Bounds from the relative motion of a pair: 3 bosons in a 3D trap at coupling 2

In the 3D continuum and in oscillator units, 3 bosons have H = Σ (pᵢ² + rᵢ²)/2 + Σ 2/rᵢⱼ, with three pairs. Bound the lowest energy E.

Final and intermediate bounds are rounded outwards (lower ones down, upper ones up), with their coefficients rounded in the safe direction. Gaps come from the printed bounds.

1. Hall and Post's identity. Σ pᵢ² = ((Σ pᵢ)² + Σ (pᵢ − pⱼ)²)/3, and the same holds for positions. So H is the centre of mass, at 3/2, plus 2/3 of a sum over pairs of h = −∇² + r²/4 + 3/r.

2. The pair. If φu > 0 and Q = r(h − ε)(φu)/φ ≥ 0, then h ≥ ε at that angular momentum, by Barta's inequality. The polynomial u is the series solution of Q = 0, cut off and rounded down.
ε = 3.29, φ = exp(−0.205r²): Q = −ru″ − (2 − 0.82r²)u′ + (3 − 2.06r + 0.0819r³)u.
Then u = 1 + 1.5r gives Q ≥ 2.44r − 1.86r² + 0.0819r³ + 0.122r⁴ ≥ r(r − 2.042)²(0.58014 + 0.122r), term by term.
Hence E ≥ 3/2 + 2·3.29 = 8.08.

3. A trial state. With all 3 in exp(−r²/2), the relative motion has the oscillator energy 3, half of it kinetic, and Σ⟨1/rᵢⱼ⟩ = 3·√(2/π) ≤ 2.3937.

4. The upper bound. Stretching only the relative coordinates by t gives ⟨H⟩ ≤ 3/2 + 3/(2t²) + 3t²/2 + 4.7874/t. At t = 1.33, E ≤ 8.601.

Result: 8.08 ≤ E ≤ 8.601. The gap is 12.7% of the trial energy's rise above the free level, 8.601 − 9/2 = 4.101. The pair's numerical solution, which guided each ε, would raise 8.08 to 8.329 (uncertified).

Second case. 3 bosons have H = Σ (pᵢ² + rᵢ²)/2 + Σ 3.3/rᵢⱼ, with three pairs.

1. Hall and Post's identity. Σ pᵢ² = ((Σ pᵢ)² + Σ (pᵢ − pⱼ)²)/3, and the same holds for positions. So H is the centre of mass, at 3/2, plus 2/3 of a sum over pairs of h = −∇² + r²/4 + 4.95/r.

2. The pair.
ε = 4.11, φ = exp(−0.165r²): Q = −ru″ − (2 − 0.66r²)u′ + (4.95 − 3.12r + 0.1411r³)u.
Then u = 1 + 2.4r gives Q ≥ 0.15 + 8.76r − 5.91r² + 0.141r³ + 0.338r⁴ ≥ r(r − 2.28)²(1.682 + 0.338r), term by term.
ε = 4.32, φ = exp(−0.23r²): Q = −ru″ − (2 − 0.92r²)u′ + (4.95 − 2.94r + 0.0384r³)u.
Then u = 1 + 2.47r + 1.54r² gives Q ≥ 0.01 + 0.0465r + 2.633r² − 1.656r³ + 0.09484r⁴ + 0.05913r⁵ ≥ r²(r − 2.568)²(0.39853 + 0.05913r), term by term.
The first polynomial gives E ≥ 3/2 + 2·4.11 = 9.72, and the last E ≥ 3/2 + 2·4.32 = 10.14.

3. A trial state. As in the last case.

4. The upper bound. Stretching only the relative coordinates by t gives ⟨H⟩ ≤ 3/2 + 3/(2t²) + 3t²/2 + 7.8993/t. At t = 1.5, E ≤ 10.808.

Result: 10.14 ≤ E ≤ 10.808. Relative to the trial energy's rise above the free level, 10.808 − 9/2 = 6.308, the gaps are 17.2% (first polynomial) and 10.6% (last polynomial). The pair's numerical solution would raise 10.14 to 10.244 (uncertified).

Third case. 3 bosons have H = Σ (pᵢ² + rᵢ²)/2 + Σ 4.7/rᵢⱼ, with three pairs.

1. Hall and Post's identity. Σ pᵢ² = ((Σ pᵢ)² + Σ (pᵢ − pⱼ)²)/3, and the same holds for positions. So H is the centre of mass, at 3/2, plus 2/3 of a sum over pairs of h = −∇² + r²/4 + 7.05/r.

2. The pair.
ε = 4.9, φ = exp(−0.13r²): Q = −ru″ − (2 − 0.52r²)u′ + (7.05 − 4.12r + 0.1824r³)u.
Then u = 1 + 3.5r gives Q ≥ 0.05 + 20.5r − 12.6r² + 0.182r³ + 0.638r⁴ ≥ r(r − 2.473)²(3.3375 + 0.638r), term by term.
ε = 5.16, φ = exp(−0.205r²): Q = −ru″ − (2 − 0.82r²)u′ + (7.05 − 3.93r + 0.0819r³)u.
Then u = 1 + 3.525r + 3.486r² gives Q ≥ 0.00525r + 13.613r² − 7.9011r³ + 0.28869r⁴ + 0.28550r⁵ ≥ r²(r − 2.719)²(1.8412 + 0.28550r), term by term.
ε = 5.253, φ = exp(−0.24r²): Q = −ru″ − (2 − 0.96r²)u′ + (7.05 − 3.813r + 0.0196r³)u.
Then u = 1 + 3.52r + 3.50r² + 1.21r³ gives Q ≥ 0.01 + 0.003r + 0.1124r² + 1.924r³ − 1.060r⁴ + 0.0686r⁵ + 0.02371r⁶ ≥ r³(r − 3.015)²(0.21157 + 0.02371r), term by term.
The first polynomial gives E ≥ 3/2 + 2·4.9 = 11.3, and the last E ≥ 3/2 + 2·5.253 = 12.006.

3. A trial state. As in the last case.

4. The upper bound. Stretching only the relative coordinates by t gives ⟨H⟩ ≤ 3/2 + 3/(2t²) + 3t²/2 + 11.251/t. At t = 1.63, E ≤ 12.953.

Result: 12.006 ≤ E ≤ 12.953. Relative to the trial energy's rise above the free level, 12.953 − 9/2 = 8.453, the gaps are 19.6% (first polynomial) and 11.2% (last polynomial). The pair's numerical solution would raise 12.006 to 12.060 (uncertified).